Overlapping pair projectors on a graph of six sites and seven bonds

Each site has d states, and Pᵢⱼ projects two sites on the pair state (i,j) = Σₖ|kk⟩/√d. Enclose the lowest eigenvalue E₀ of
  (a) H = −3P₁₂ − 4P₁₃ − 2P₂₄ − 2P₃₄ − 2P₃₅ − 4P₄₅ − 4P₄₆, with d = 3
  (b) H = −3P₁₂ − 3P₁₃ − P₂₄ − P₃₄ − 3P₃₅ − 2P₄₅ − 3P₄₆, with d = 4
  (c) H = −P₁₂ − 2P₁₃ − 2P₂₄ − P₃₄ − 2P₃₅ − 2P₄₅ − 2P₄₆, with d = 3

Bounds, including intermediate ones, are rounded outwards (lower ones down, upper ones up). Percentages come from the rounded numbers as printed.

(a) Giving each term its own lowest eigenvalue, E₀ ≥ −21. Two projectors that share a site obey PP′P = P/d², so their ranges overlap by 1/d. Divide each bond's coupling into weights w for its two ends. Around one site, Σ wP is then at most the top eigenvalue of the Gram matrix with diagonal w and other entries √(ww′)/d. That matrix is diagonal plus rank one, so a number λ, no less than any w, is at least that eigenvalue if Σ w/(dλ − (d − 1)w) ≤ 1. Split −H into the left sides of
  3P₁₂ + (5/2)P₁₃ ≤ 3.7, as 3/5.1 + 2.5/6.1 ≤ 0.9981
  (3/2)P₁₃ + (1/2)P₃₄ + (3/2)P₃₅ ≤ 2.11, as 1.5/3.33 + 0.5/5.33 + 1.5/3.33 ≤ 0.9948
  2P₂₄ + (3/2)P₃₄ + (7/2)P₄₅ + 4P₄₆ ≤ 5.86, as 2/13.58 + 1.5/14.58 + 3.5/10.58 + 4/9.58 ≤ 0.9986
  (1/2)P₃₅ + (1/2)P₄₅ ≤ 2/3, as 0.5/1 + 0.5/1 = 1
So E₀ ≥ −3701/300 ≥ −12.3367.

For an upper bound, take 2a + b + c with a = (1,2)(3,5)(4,6), b = (1,3)(2,5)(4,6), c = (1,2)(3,6)(4,5). Two such products, drawn together, form loops, and overlap by d^(loops − pairs). Pᵢⱼ multiplies that by 1 if i and j are an odd number of steps apart on a loop, by 1/d if an even number, and by 1/d² if on different loops. So
  ⟨a|H|a⟩ = −(9 + 12/9) = −31/3
  ⟨a|b⟩ = 1/3, ⟨a|H|b⟩ = −(1/3)(13 + 8/9) = −125/27
  ⟨a|c⟩ = 1/3, ⟨a|H|c⟩ = −(1/3)(13 + 2/3 + 6/9) = −43/9
  ⟨b|H|b⟩ = −(8 + 13/9) = −85/9
  ⟨b|c⟩ = 1/9, ⟨b|H|c⟩ = −(1/9)(17 + 4/3) = −55/27
  ⟨c|H|c⟩ = −(7 + 14/9) = −77/9
and ⟨H⟩ = [4·(−31/3) + 4·(−125/27) + 4·(−43/9) − 85/9 + 2·(−55/27) − 77/9]/[4 + 4·(1/3) + 4·(1/3) + 1 + 2·(1/9) + 1] = −341/30 ≤ −11.3666.

Hence −12.3367 ≤ E₀ ≤ −11.3666, a gap of 11% of the trial energy's depth below the spectrum's mean (at −7/3). Numerically (uncertified) E₀ ≈ −11.8804, so the upper bound has 53% of the slack.

(b) Term by term, E₀ ≥ −16. Split −H into the left sides of
  3P₁₂ + 2P₁₃ ≤ 3.3, as 3/4.2 + 2/7.2 ≤ 0.9921
  P₁₃ + (1/2)P₃₄ + 2P₃₅ ≤ 2.17, as 1/5.68 + 0.5/7.18 + 2/2.68 ≤ 0.9920
  P₂₄ + (1/2)P₃₄ + (3/2)P₄₅ + 3P₄₆ ≤ 3.34, as 1/10.36 + 0.5/11.86 + 1.5/8.86 + 3/4.36 ≤ 0.9961
  P₃₅ + (1/2)P₄₅ ≤ 1.06, as 1/1.24 + 0.5/2.74 ≤ 0.9890
So E₀ ≥ −9.87.

For an upper bound, take 4a + b with a = (1,2)(3,5)(4,6), b = (1,3)(2,5)(4,6). So
  ⟨a|H|a⟩ = −(9 + 7/16) = −151/16
  ⟨a|b⟩ = 1/4, ⟨a|H|b⟩ = −(1/4)(12 + 4/16) = −49/16
  ⟨b|H|b⟩ = −(6 + 10/16) = −53/8
and ⟨H⟩ = [16·(−151/16) + 8·(−49/16) − 53/8]/[16 + 8·(1/4) + 1] = −1457/152 ≤ −9.5855.

Hence −9.87 ≤ E₀ ≤ −9.5855, a gap of 3.3% of the trial energy's depth below the spectrum's mean (at −1). Numerically E₀ ≈ −9.6866, so the lower bound has 64% of the slack.

(c) Term by term, E₀ ≥ −12. Split −H into the left sides of
  P₁₂ + (1/2)P₁₃ ≤ 1.1, as 1/1.3 + 0.5/2.3 ≤ 0.9867
  (3/2)P₁₃ + (1/2)P₃₄ + 2P₃₅ ≤ 2.48, as 1.5/4.44 + 0.5/6.44 + 2/3.44 ≤ 0.9969
  2P₂₄ + (1/2)P₃₄ + 2P₄₅ + 2P₄₆ ≤ 3.45, as 2/6.35 + 0.5/9.35 + 2/6.35 + 2/6.35 ≤ 0.9984
So E₀ ≥ −7.03.

For an upper bound, take 2a + b + c with a = (1,2)(3,5)(4,6), b = (1,3)(2,4)(5,6), c = (1,3)(2,5)(4,6). So
  ⟨a|H|a⟩ = −(5 + 7/9) = −52/9
  ⟨a|b⟩ = 1/9, ⟨a|H|b⟩ = −(1/9)(10 + 2/3) = −32/27
  ⟨a|c⟩ = 1/3, ⟨a|H|c⟩ = −(1/3)(7 + 5/9) = −68/27
  ⟨b|H|b⟩ = −(4 + 8/9) = −44/9
  ⟨b|c⟩ = 1/3, ⟨b|H|c⟩ = −(1/3)(6 + 2/3 + 4/9) = −64/27
  ⟨c|H|c⟩ = −(4 + 8/9) = −44/9
and ⟨H⟩ = [4·(−52/9) + 4·(−32/27) + 4·(−68/27) − 44/9 + 2·(−64/27) − 44/9]/[4 + 4·(1/9) + 4·(1/3) + 1 + 2·(1/3) + 1] = −118/19 ≤ −6.2105.

Hence −7.03 ≤ E₀ ≤ −6.2105, a gap of 17% of the trial energy's depth below the spectrum's mean (at −4/3). Numerically E₀ ≈ −6.6141, so the lower bound has 51% of the slack.